¹⁴²Sn in the f7/2–p3/2–p1/2–h9/2–f5/2 shell model with a surface delta force

¹⁴²Sn is modelled as ten neutrons outside an inert ¹³²Sn core, in the finite basis of the orbits 1f7/2, 2p3/2, 2p1/2, 0h9/2 and 1f5/2 at ε = 0, 0.9, 1.4, 1.6 and 2 MeV. They interact only through the surface delta force −4πA δ(Ω₁₂), with all radial integrals set to 1 and A = 0.2 MeV. Bound the ground-state energy E, the lowest of 2,013,833 levels.

Bounds are rounded outwards (lower ones down, upper ones up). Gaps come from the printed numbers, and each set of other percentages is rounded to sum to 100%, counting any unlisted rest.

Some diagonal elements of the interaction V, in MeV:
f7/2–f7/2, J = 0, 2, 4, 6: −0.80, −0.19, −0.09, −0.05
f7/2–p3/2, J = 2…5: −0.41, 0, −0.13, 0
f7/2–p1/2, J = 3, 4: 0, −0.18
p3/2–p3/2, J = 0, 2: −0.40, −0.08
p3/2–p1/2, J = 1, 2: 0, −0.16
p1/2–p1/2, J = 0: −0.20
Between J = 0 pairs in f7/2, p3/2, p1/2, h9/2, f5/2, V ≈ [−0.80, −0.57, −0.40, −0.89, −0.69; −0.57, −0.40, −0.28, −0.63, −0.49; −0.40, −0.28, −0.20, −0.45, −0.35; −0.89, −0.63, −0.45, −1.00, −0.77; −0.69, −0.49, −0.35, −0.77, −0.60].

Average over all determinants of (f7/2)⁸ (p3/2)². Pair counts times means of the unrounded V are 28·(−0.1143) for f7/2–f7/2, 16·(−0.1000) for f7/2–p3/2 and 1·(−0.1333) for p3/2–p3/2. With Σε = 1.8, this centroid gives E ≤ −3.13.

H is the sum over 45 pairs of V + (ε₁ + ε₂)/9, whose lowest eigenvalues are at least −2.755 (J = 0), −1.916 (J = 2), −1.240 (J = 4) and −0.641 (J = 6). So E ≥ 45·(−2.755) ≥ −123.98. By Yang's bound one pair state holds at most 10·22/(2·30) = 11/3 pairs, so filling the multiplets gives E ≥ (11/3)·(−2.755) + (55/3)·(−1.916) + 23·(−1.240) ≥ −73.75.

Minimizing ⟨H⟩ over two-body density matrices that obey necessary conditions gives a lower bound. Coupled to good angular momentum, the matrix has 241 entries. D, Q and G require ⟨O†O⟩ ≥ 0 for O = aa, a†a† and a†a, and T1 and T2 require ⟨O†O + OO†⟩ ≥ 0 for a†a†a† and a†a†a, in blocks labelled by the rank of O. Where a row's optimum clearly violates a block not yet imposed, one is named.
conditions | blocks, largest size | E ≥ | gap | violated eigenvalue | time
D | 9, 11 | −123.98 | 3562% | G(1): −3.2 | 50 ms
DQ | 18, 11 | −123.98 | 3562% | G(1): −3.2 | 0.1 s
DG | 19, 20 | −7.16 | 22% | Q(0): −0.23 | 0.2 s
DQG | 28, 20 | −7.10 | 20% | T2(9/2): −0.098 | 0.3 s
+T1 | 40, 65 | −7.04 | 18% | T2(9/2): −0.055 | 3 s
+T2 | 53, 204 | −6.66 | 7.0% | – | 52 s
From above, Hartree–Fock (0.2 s) gives −3.28 and seniority 0 (71 states, 0.1 s) gives −6.43. So −6.66 ≤ E ≤ −6.43 MeV, with the lower bound from the +T2 row, whose own certificate isn't printed. Gaps to that upper bound are shares of 3.30 MeV, the trial state's gain below the centroid, and include that state's own error.

In the trial state, the DQG certificate's squares make up its gap of 0.67 MeV (D 49%, G 33%, Q 18%). Of its 10 G blocks, these matter most. Listed, from unrounded values, are the lowest eigenvalue at the DQ optimum, the MeV lost if the block is dropped, its squares' value in the trial state, and the main transitions in its leading square.
block | eigenvalue | loss | value | transitions
(1) | −3.15 | 6.2 | 0.02 | 28% h9/2→f7/2, 16% h9/2→h9/2, 16% f7/2→f7/2
(3) | −3.15 | 4.2 | 0.05 | 17% h9/2→p3/2, 12% h9/2→h9/2, 9% f5/2→p1/2
(5) | −3.15 | 1.2 | 0.01 | 19% f5/2→f5/2, 16% f5/2→h9/2, 15% h9/2→h9/2
(2) | −2.94 | 0.21 | 0.08 | 24% h9/2→f7/2, 16% f5/2→f7/2, 10% f5/2→p3/2
(4) | −2.94 | 0.21 | 0.05 | 21% h9/2→f7/2, 18% f5/2→f7/2, 12% p1/2→f7/2
(6) | −2.79 | 0.085 | 0.02 | 34% h9/2→f7/2, 34% f5/2→f7/2, 16% h9/2→p3/2
(7) | −3.15 | 0.054 | <0.001 | 41% f5/2→h9/2, 29% h9/2→h9/2, 27% h9/2→f5/2

The orbits' occupations (uncertified), and the number of pairs in the fullest J = 0 state, with I the total spin:
optimum | f7/2 | p3/2 | p1/2 | h9/2 | f5/2 | pairs | ⟨I²⟩
DQ | 3.15 | 1.37 | 0.64 | 3.09 | 1.75 | 45.00 | −1176.5
DQG | 6.41 | 1.41 | 0.31 | 1.29 | 0.58 | 2.29 | 0.1
+T1 | 6.34 | 1.48 | 0.32 | 1.31 | 0.55 | 2.38 | 0.0
+T2 | 6.20 | 1.53 | 0.35 | 1.37 | 0.55 | 2.51 | 1.3
Hartree–Fock | 7.97 | 1.95 | 0.07 | 0.002 | 0.004 | 0.99 | 3.6
seniority 0 | 5.92 | 1.45 | 0.40 | 1.59 | 0.64 | 2.83 | 0

With ⟨H⟩ ≤ −6.42 (just above the upper bound) added, the last rung proves that the lowest state has, on average, 5.16 to 7.12 nucleons in f7/2, 0.74 to 2.34 in p3/2, 0.03 to 0.90 in p1/2, 0.62 to 2.29 in h9/2 and 0.16 to 1.15 in f5/2. So f7/2 holds at least 0.88 fewer than the 8 of simple filling.